Rydberg blockade on a 20-site patch of the square lattice, at detuning Δ = 2

20 atoms sit on a square grid of spacing 1 (dots are empty):
  1  2  3  4  5  6
  .  7  8  9 10  .
  . 11 12 13 14  .
 15 16 17 18 19 20
A radius of 1.2 blockades 28 pairs. No such pair may be doubly excited. In units of half the Rabi frequency, H = −Σ σˣᵢ − Δk on the allowed configurations, where k counts excited atoms and Δ = 2. Bound the lowest energy E₀.

Bounds, including those on Hψ/ψ, ⟨k⟩ and the cliques' levels, are rounded outwards (lower ones down, upper ones up) unless marked ≈. Widths come from the printed bounds.

Keeping the blockade only inside the cliques {1,2}, {3,4}, {5,6}, {7,8}, {9,10}, {11,12}, {13,14}, {15,16}, {17,18}, {19,20} enlarges the space, which can only lower the energy. Each clique is then a superatom whose drive grows as √size, with lowest level −(2 + √(4 + 4×2))/2 > −2.733, so E₀ ≥ −10×2.733 = −27.33.

Off-diagonal elements are ≤ 0, so E₀ ≥ min Hψ/ψ for any ψ > 0 (Barta). The N(k) configurations with k excitations leave at most F(k) atoms free to be excited. Take ψ = 1.36ᵏ. Then Hψ/ψ (last column) is lowest for an excited set that leaves the most free:
k | N | such a set | its free atoms | F | −k/1.36 − 2k − 1.36F ≥
0 | 1 | {} | {1…20} | 20 | −27.2
1 | 20 | {1} | {3…20} | 18 | −27.22
2 | 162 | {1,6} | {3,4,7…20} | 16 | −27.24
3 | 696 | {1,6,15} | {3,4,7…14,17,18,19,20} | 14 | −27.25
4 | 1748 | {1,6,15,20} | {3,4,7…14,17,18} | 12 | −27.27
5 | 2676 | {1,3,6,7,15} | {9,10,12,13,14,17,18,19,20} | 9 | −25.92
6 | 2536 | {1,3,5,9,14,20} | {7,11,12,15,16,17,18} | 7 | −25.94
7 | 1480 | {1,3,5,7,9,14,20} | {12,15,16,17,18} | 5 | −25.95
8 | 512 | {1,3,7,9,12,14,18,20} | {5,6,15,16} | 4 | −27.33
9 | 96 | {1,3,5,7,9,12,14,18,20} | {15,16} | 2 | −27.34
10 | 8 | {1,3,5,7,9,12,14,15,18,20} | {} | 0 | −27.36
So this ψ gives E₀ ≥ −27.36. From above, ψ = 2.5ᵏ weights the rows by N×6.25ᵏ, mostly k = 6 (3.7%), k = 7 (13.6%), k = 8 (29.5%), k = 9 (34.5%) and k = 10 (18.0%). The unrounded weights give ⟨k⟩ ≥ 8.4719, so E₀ ≤ −(2 + 2/2.5)⟨k⟩ ≤ −23.72.

Now let ψ be any function of k. Barta gives E₀ ≥ −26.87 if every ratio r(k) = ψ(k+1)/ψ(k) has F(k)r(k) ≤ 26.87 − 2k − k/r(k−1). Rounding each down:
  r(0) = 26.87/20 → 1.343
  r(1) = (26.87 − 2 − 1/1.343)/18 → 1.34
  r(2) = (26.87 − 4 − 2/1.34)/16 → 1.336
  r(3) = (26.87 − 6 − 3/1.336)/14 → 1.33
  r(4) = (26.87 − 8 − 4/1.33)/12 → 1.321
  r(5) = (26.87 − 10 − 5/1.321)/9 → 1.453
  r(6) = (26.87 − 12 − 6/1.453)/7 → 1.534
  r(7) = (26.87 − 14 − 7/1.534)/5 → 1.661
  r(8) = (26.87 − 16 − 8/1.661)/4 → 1.513
  r(9) = (26.87 − 18 − 9/1.513)/2 → 1.46
and finally 26.87 − 20 − 10/1.46 ≈ 0.021 ≥ 0. This is a tridiagonal eigenproblem with squared off-diagonals (k+1)F(k) = 20, 36, 48, 56, 60, 54, 49, 40, 36, 20. Rayleigh's upper bound replaces F(k) by its mean (k+1)N(k+1)/N(k), giving 20, 2²×162/20 ≈ 32.4, 3²×696/162 ≈ 38.7, 4²×1748/696 ≈ 40.2, 5²×2676/1748 ≈ 38.3, 6²×2536/2676 ≈ 34.1, 7²×1480/2536 ≈ 28.6, 8²×512/1480 ≈ 22.1, 9²×96/512 ≈ 15.2, 10²×8/96 ≈ 8.33.

Barta's and Rayleigh's bounds, each optimized separately, with parameters counted after symmetry and widths relative to the 4.7982 that driving provably gains below −20:
  ψ(k), from the two tridiagonal eigenvalues (10 parameters): [−26.8657, −23.7500], 65%
  a factor per excited atom (4 parameters): [−27.3206, −24.1303], 66%
  × a function of k (13 parameters, 0.1 s): [−26.6069, −24.1338], 52%
  × a factor per free atom (16 parameters, 0.4 s): [−25.1687, −24.6703], 10%
  × pair factors at distance 2 in the blockade graph (23 parameters, 0.5 s): [−24.9914, −24.7073], 5.9%
  eigenvector (all 9935 configurations): [−24.7983, −24.7982]

With 23 parameters, the ψ found by minimizing ⟨H⟩ has min Hψ/ψ ≈ −53.87, while Barta's best ψ has ⟨H⟩ ≈ −24.35.

Elsewhere ψ(k) gives [−4.50, −4.19] at Δ = −4, [−13.78, −11.38] at Δ = 0 and [−201.00, −200.41] at Δ = 20. For large Δ the ends approach −10Δ − 20/Δ and −10Δ − 8.33/Δ.